Quantum energy of scalar vibrations on the trilayer square lattice at T = 1/4

The infinite trilayer square lattice has sites A, B and C in each cell (r₁,r₂). The bonds are A–A(1,0), A–A(0,1), A–B, B–B(1,0), B–B(0,1), B–C, C–C(1,0), C–C(0,1) and their translates, where a bare letter means cell 0. Each site has one displacement u, with mass 1 on A, C and 2 on B and a pinning energy (1/2)u². Bonds have energy ½κ(u − u′)², with κ = 1 on every bond. With ħ and Boltzmann's constant 1, bound W, the excess of the quantum over the classical mean energy per mode.

Bounds are rounded outwards (lower ones down, upper ones up), and the gaps between them come from the printed numbers.

W is the mean of g = T(y coth y − 1), y = 2√x, over the eigenvalues x = ω² of D, the matrix of force constants with each row divided by the mass of its site. As a sum of 2Tx/(x + ν²) over Matsubara frequencies ν, g(x) has derivatives of alternating sign. The absolute entries of D map the site weights (2, 1, 2) to (21, 15/2, 21), at most 21/2 times as much, so x ≤ 21/2, and pinning gives x ≥ 1/2.

Each of the two sites A and C has one spring to mass 2 and four springs to mass 1, so Dᵢᵢ = 6 and (D²)ᵢᵢ = 6² + 1/2 + 4×1 = 81/2.
Site B has four springs to mass 2 and two springs to mass 1, so Dᵢᵢ = 7/2 and (D²)ᵢᵢ = (7/2)² + 4×1/4 + 2×1/2 = 57/4.

For k = 0, 1, …, the moments mₖ = ⟨xᵏ⟩ begin 1, 31/6, 127/4, 5263/24, 78797/48, 1248871/96, 6877195/64, 351584299/384. The means of (21/2 − x)xᵏ begin 16/3, 45/2, 1369/12, 15863/24, 202933/48, 932451/32. Those of (x − 1/2)xᵏ begin 14/3, 175/6, 2441/12, 36767/24, 585037/48, 9691357/96, and with both factors 119/6, 617/6, 7247/12, 93535/24.

A Gauss, Radau or Lobatto rule replaces the spectrum by a few weighted nodes with the same moments up to order K, fixing none, one or both ends of x's range as nodes. The others are the roots of a polynomial that is orthogonal under the weight which vanishes at those ends. The rule integrates a Hermite interpolant of g, whose remainder has one sign, so rules with a node at 1/2 give lower bounds and the others upper bounds.
K = 1: Lobatto gives (8/15) g(1/2) + (7/15) g(21/2) ≈ 0.079 + 0.639, so W ≥ 0.718.
   Gauss gives g(31/6), so W ≤ 0.887.
K = 2: Radau gives (13/69) g(1/2) + (56/69) g(25/4) ≈ 0.0279 + 0.8117, so W ≥ 0.839.
   Radau gives (512/603) g(135/32) + (91/603) g(21/2) ≈ 0.660 + 0.207, so W ≤ 0.867.
K = 3: Lobatto gives 0.1100 g(1/2) + 0.7965 g(617/119) + 0.09352 g(21/2) ≈ 0.0163 + 0.7079 + 0.1281, so W ≥ 0.8523.
   Gauss, from the roots of 14x² − 153x + 346, gives 0.5656 g(3.196) + 0.4344 g(7.732) ≈ 0.3650 + 0.4954, so W ≤ 0.8604.
K = 4: Radau, from the roots of 7098x² − 87563x + 237872, gives 0.05527 g(1/2) + 0.633983 g(4.03895) + 0.31075 g(8.2973) ≈ 0.00818 + 0.47898 + 0.36988, so W ≥ 0.8570.
   Radau, from the roots of 7358x² − 68993x + 133672, gives 0.4260 g(2.736) + 0.52487 g(6.6411) + 0.04910 g(21/2) ≈ 0.2468 + 0.5451 + 0.0673, so W ≤ 0.8592.
K = 5: Lobatto, from the roots of 202030x² − 2187867x + 5192086, gives 0.03645 g(1/2) + 0.52805 g(3.5122) + 0.401823 g(7.31720) + 0.033677 g(21/2) ≈ 0.00539 + 0.36334 + 0.44304 + 0.04614, so W ≥ 0.85791.
   Gauss, from the roots of 32474x³ − 533247x² + 2560690x − 3420917, gives 0.274375 g(2.2334) + 0.529939 g(5.3182) + 0.195686 g(8.869) ≈ 0.13747 + 0.47869 + 0.24247, so W ≤ 0.85863.

Gaps are relative to the last row's midpoint, W ≈ 0.858, and some odd K are skipped.
K | W ≥ | W ≤ | gap/W
6 | 0.85827 | 0.85850 | 0.027%
7 | 0.858349 | 0.858426 | 0.0090%
8 | 0.858386 | 0.858411 | 0.0029%
10 | 0.8583992 | 0.8584020 | 0.00033%
12 | 0.85840073 | 0.85840104 | 3.6×10⁻⁵%
These rules and 20 exact moments took 0.08 s. The Wigner–Kirkwood series begins 31/18 − 127/45 + 21052/2835 − 315188/14175 ≈ −15.91, with growing terms. At K = 8, knowing only x ≤ 21 gives W ≤ 0.858419, and having no ceiling W ≤ 0.858426, which multiply the gap by 1.3 and 1.6. A floor of 0 in place of 1/2 gives W ≥ 0.858374, which multiplies it by 1.5.

Taking diagonal elements on C alone, with moments 1, 6, 81/2, 1183/4, 18289/8, 295211/16, …, bounds its kinetic energy per coordinate: 0.60163072 ≤ ⟨p²/2m⟩ ≤ 0.60163084, where classically it is 1/8.